Lowest level of a quantum-well structure with 450 meV barriers

In this cross-section the outer rectangles reach to infinity. The inner columns are 5, 3 and 6 nm wide, and the inner rows, from the top, 4, 5 and 5 nm high.

  1    2    3    4    5
  6   [7]   8   [9] [10]
 11  [12] [13] [14]  15
 16   17   18  [19]  20
 21   22   23   24   25

Brackets mark the well material, with V = 0 and effective mass m = 0.025. Elsewhere V = 450 meV and m = 0.067. Bound the lowest level E of −∇·c∇ + V in the plane, where c = (38.1/m) meV·nm², and its binding energy below the continuum of the quantum wells. Then bound the probabilities of some well-occupied rectangles.

Bounds, including those on the binding energy and probabilities, are rounded outwards (lower ones down, upper ones up). Gaps, binding energies and the probabilities' ranges come from the printed bounds.

In meV and nm, c = 1524 in the well and 568.7 outside. Motion along any one column or row costs at least that line's one-dimensional lowest level ε.

line | well widths | ε ≥
column 1, 6, 11, 16, 21 | no well | 450
column 2, 7, 12, 17, 22 | 9 nm | 69.4
column 3, 8, 13, 18, 23 | 5 nm | 136.2
column 4, 9, 14, 19, 24 | 14 nm | 38.2
column 5, 10, 15, 20, 25 | 4 nm | 169.2
row 1, 2, 3, 4, 5 | no well | 450
row 6, 7, 8, 9, 10 | 5 nm and unbounded | 0
row 11, 12, 13, 14, 15 | 14 nm | 38.2
row 16, 17, 18, 19, 20 | 6 nm | 112.2
row 21, 22, 23, 24, 25 | no well | 450

The outermost lines put the continuum's edge between 169.272 and 169.273. With ε as the potential along the other axis, and the smaller c throughout, the adiabatic bound is E ≥ 83.3 by columns and 57.7 by rows. Hard walls around a 6×14 nm rectangle give E ≤ 1524×29π²/882 ≤ 494.6, too high to show binding.

Hersch's method gives each shared border its own number p, and adds p∫ψ² over that border to the energy on one side and −p∫ψ² on the other, which changes nothing in total. Each rectangle then separates into intervals with these Robin coefficients at their ends (c∂ψ/∂n + pψ = 0), and E is at least the lowest rectangle's level. The table gives each interval's two coefficients and its ground state, with rounded constants and coordinates measured within the rectangle, and adds up the exact levels, each rounded down.

rectangle | x ends: ground state | y ends: ground state | level ≥
1 | (open, −310): exp(0.545x) | (−310, open): exp(−0.545y) | 450 − 169.0 − 169.0 = 112.0
2 | (310, 230): cos(0.364x − 0.98) | (−480, open): exp(−0.844y) | 450 + 75.3 − 405.2 = 120.1
3 | (−230, −290): cosh(0.630x − 0.76) | (−250, open): exp(−0.440y) | 450 − 225.5 − 110.0 = 114.5
4 | (290, 70): sin(0.258x + 0.47) | (−460, open): exp(−0.809y) | 450 + 37.8 − 372.2 = 115.6
5 | (−70, open): exp(−0.123x) | (−430, open): exp(−0.756y) | 450 − 8.7 − 325.2 = 116.1
6 | (open, −460): exp(0.809x) | (−20, 310): sin(0.250(4−y) + 0.43) | 450 − 372.2 + 35.6 = 113.4
7 | (460, 200): cos(0.263x − 0.85) | (−200, 480): sin(0.0608(4−y) + 0.19) | 105.5 + 5.6 = 111.1
8 | (−200, −280): cosh(0.604x − 0.67) | (−270, 250): cosh(0.476(4−y) + 1.6) | 450 − 207.2 − 128.7 = 114.1
9 | (280, 220): cos(0.216x − 0.71) | (−110, 460): sin(0.165(4−y) + 0.50) | 70.9 + 41.2 = 112.1
10 | (−220, open): exp(−0.144x) | (240, 430): cos(0.305y − 0.48) | −31.8 + 142.1 = 110.3
11 | (open, −460): exp(0.809x) | (280, 20): sin(0.249y + 0.47) | 450 − 372.2 + 35.1 = 112.9
12 | (460, −170): sin(0.0577x + 0.19) | (450, 200): cos(0.262y − 0.85) | 5.0 + 104.5 = 109.5
13 | (170, −100): cos(0.0874x − 0.91) | (300, 270): cos(0.254y − 0.66) | 11.6 + 98.1 = 109.7
14 | (100, 360): cos(0.199x − 0.32) | (160, 110): cos(0.181y − 0.53) | 60.0 + 49.9 = 109.9
15 | (−360, open): exp(−0.633x) | (−80, −240): cosh(0.442y − 0.33) | 450 − 228.0 − 111.2 = 110.8
16 | (open, −340): exp(0.598x) | (430, −280): sinh(0.491y + 0.77) | 450 − 203.3 − 137.1 = 109.6
17 | (340, −30): sin(0.198x + 0.32) | (290, −450): cosh(0.791y + 0.77) | 450 + 22.3 − 356.3 = 116.0
18 | (30, −300): cosh(0.559x + 0.095) | (200, −300): cosh(0.529y + 0.80) | 450 − 177.7 − 159.0 = 113.3
19 | (300, 470): cos(0.256x − 0.66) | (480, −160): sin(0.0812y + 0.25) | 99.6 + 10.0 = 109.6
20 | (−470, open): exp(−0.827x) | (320, 80): sin(0.303y + 0.49) | 450 − 388.5 + 52.0 = 113.5
21 | (open, −30): exp(0.0528x) | (open, −430): exp(0.756y) | 450 − 1.6 − 325.2 = 123.2
22 | (30, −320): cosh(0.566x + 0.093) | (open, −290): exp(0.510y) | 450 − 182.2 − 147.9 = 119.9
23 | (320, −390): cosh(0.688x + 1.2) | (open, −200): exp(0.352y) | 450 − 269.3 − 70.4 = 110.3
24 | (390, 300): sin(0.348x + 0.47) | (open, −480): exp(0.844y) | 450 + 68.9 − 405.2 = 113.7
25 | (−300, open): exp(−0.528x) | (open, −320): exp(0.563y) | 450 − 158.3 − 180.1 = 111.6

Hence E ≥ 109.5, set by rectangle 12. Subdividing tightens this. Each row below uses the optimal p on its grid for the lower bound, and Rayleigh–Ritz with piecewise biquadratic functions for the upper one. Those end in exponential tails.

parts per inner side | per open side | numbers p | lower | upper | gap/binding | time
1 | 1 | 40 | 110.6 | 125.4 | 27% | 9 ms
2 | 2 | 180 | 113.6 | 115.7 | 3.9% | 30 ms
4 | 4 | 760 | 114.51 | 114.99 | 0.88% | 90 ms
8 | 8 | 3120 | 114.80 | 114.94 | 0.26% | 0.5 s
16 | 17 | 13284 | 114.892 | 114.927 | 0.064% | 3.0 s

It binds by 54.345 to 54.381 meV (the table divides by the first), where the adiabatic bound allows 86.0 and the certificate 59.8.

Add a potential ±v where the ground state has probability P. As a trial state it gives E(±v) ≤ E ± vP, so with E ≤ 114.927, Hersch's lower bounds on E(+v) and E(−v) confine P.

place | v | E(+v) ≥ | E(−v) ≥ | proved range of P | best trial state
14 | 5 | 116.352 | 113.233 | 28.5% to 33.9% | 31.2%
9 | 5 | 115.513 | 114.078 | 11.7% to 17.0% | 14.3%
19 | 5 | 115.467 | 114.119 | 10.8% to 16.2% | 13.5%
13 | 5 | 115.440 | 114.162 | 10.2% to 15.3% | 12.8%
the barrier | 5 | 115.348 | 114.261 | 8.4% to 13.4% | 10.9%